A bulk donor with Weyl spin–orbit coupling, in a Zeeman field

In effective atomic units, H = ½p² + 0.2σ·p − σ_z − 1/r, with Pauli matrices σ. Enclose E, the second level with J_z = L_z + σ_z/2 = 1/2, in the 3D continuum.

Bounds are rounded outwards (lower ones down, upper ones up), and each ε up to which W ≥ 0 is proved is rounded down. Gaps and percentages come from the printed numbers.

Without the attraction, H₀ has the lowest band ½p² − √((0.2p_x)² + (0.2p_y)² + (0.2p_z − 1)²). At its minimum the spin lies along the field, and the energy is E₀ = −0.2²/2 − 1 = −1.02.

Giving 0.355p² to the attraction puts its second level in this sector, n = 2, at −0.125/0.71. Then the band of H₀ − 0.355p² starts at −0.2²/0.58 − 1 = −31/29. Together, E ≥ −1.2451.

To prove E ≥ ε, show that H − ε has at most one negative eigenvalue. For a share t of the kinetic energy, write H − ε = [t(p² + λ²)/2 − 1/r] + W. The bracket is diagonal in the Sturmians, which are Coulomb functions with the common exponent λ and ⟨1/r⟩ = 1, here times i^ℓ. Its entries are tλn − 1, with n = radial nodes + ℓ + 1, so only the first few are negative. If W ≥ 0, then W ≥ WP(PWP)⁻¹PW for any projector P (Aronszajn), and with P on a few Sturmians that leaves a finite matrix.

Now P takes all Sturmians with n ≤ N. The upper bound is Rayleigh–Ritz's in the same shells, with its own λ, and both are checked in interval arithmetic.
N | functions | λ | t | lower | upper | gap/binding | seconds, given λ
2 | 4 | 0.6 | 0.69 | −1.191 | −1.125 | 0.52 | 0.009
3 | 9 | 0.6 | 0.6 | −1.160 | −1.1438 | 0.13 | 0.009
5 | 25 | 0.6 | 0.56 | −1.14802 | −1.147666 | 0.0028 | 0.01
7 | 49 | 0.8 | 0.36 | −1.1477499 | −1.1477387 | 8.8e-5 | 0.01
10 | 100 | 0.8 | 0.36 | −1.147742531 | −1.147742498 | 2.6e-7 | 0.02
The binding energy obeys 0.127742498 ≤ E₀ − E ≤ 0.127742531, and relative gaps use its lower end. The earlier lower bound falls short of the best upper one by 76% (shared kinetic energy).

Keeping only the lowest angular momenta, at N = 7 and the same λ, with t searched afresh:
max ℓ | its weight in ψ at N = 10 (uncertified) | lower | upper
0 | 0.5365 | −1.26 | −1.124
1 | 0.3817 | −1.193 | −1.1453
2 | 0.0734 | −1.159 | −1.1474
3 | 0.0078 | −1.14822 | −1.147671
4 | 6.0e-4 | −1.147762 | −1.1477327

At N = 7 and λ = 0.8, a small t leaves more Sturmians with tλn < 1, and a large t makes W ≥ 0 fail sooner:
t | 1/(tλ) | W ≥ 0 is proved up to ε = | lower
0.04 | 31.3 | −1.0337 | none found
0.09 | 13.9 | −1.0508 | none found
0.2 | 6.25 | −1.0890 | −1.14785
0.36 | 3.47 | −1.1465 | −1.1477499
0.68 | 1.84 | −1.2801 | −1.281

The best Ritz function's moments (uncertified) are ⟨1/r⟩ ≈ 0.255, ⟨r⟩ ≈ 5.86, ⟨σ·p⟩ ≈ −0.227 and ⟨σ_z⟩ ≈ 0.998.

Other levels, bounded the same way:
sector | level | lower | upper | level − E ≥ | ≤
J_z = −1/2 | 1 | −1.14964 | −1.14963 | −0.00190 | −0.00188
J_z = 3/2 | 1 | −1.14870 | −1.14869 | −0.00096 | −0.00094
J_z = −3/2 | 1 | −1.07752 | −1.07751 | 0.07022 | 0.07024
J_z = 1/2 | 1 | −1.52895 | −1.52894 | −0.38121 | −0.38119

Varying the Zeeman field:
Zeeman field | E₀ | binding at least | at most
0 | −0.02 | 0.17151 | 0.17153
0.5 | −0.52 | 0.12989 | 0.12990
1 | −1.02 | 0.12774 | 0.12775
2 | −2.02 | 0.12648 | 0.12649
4 | −4.02 | 0.12577 | 0.12578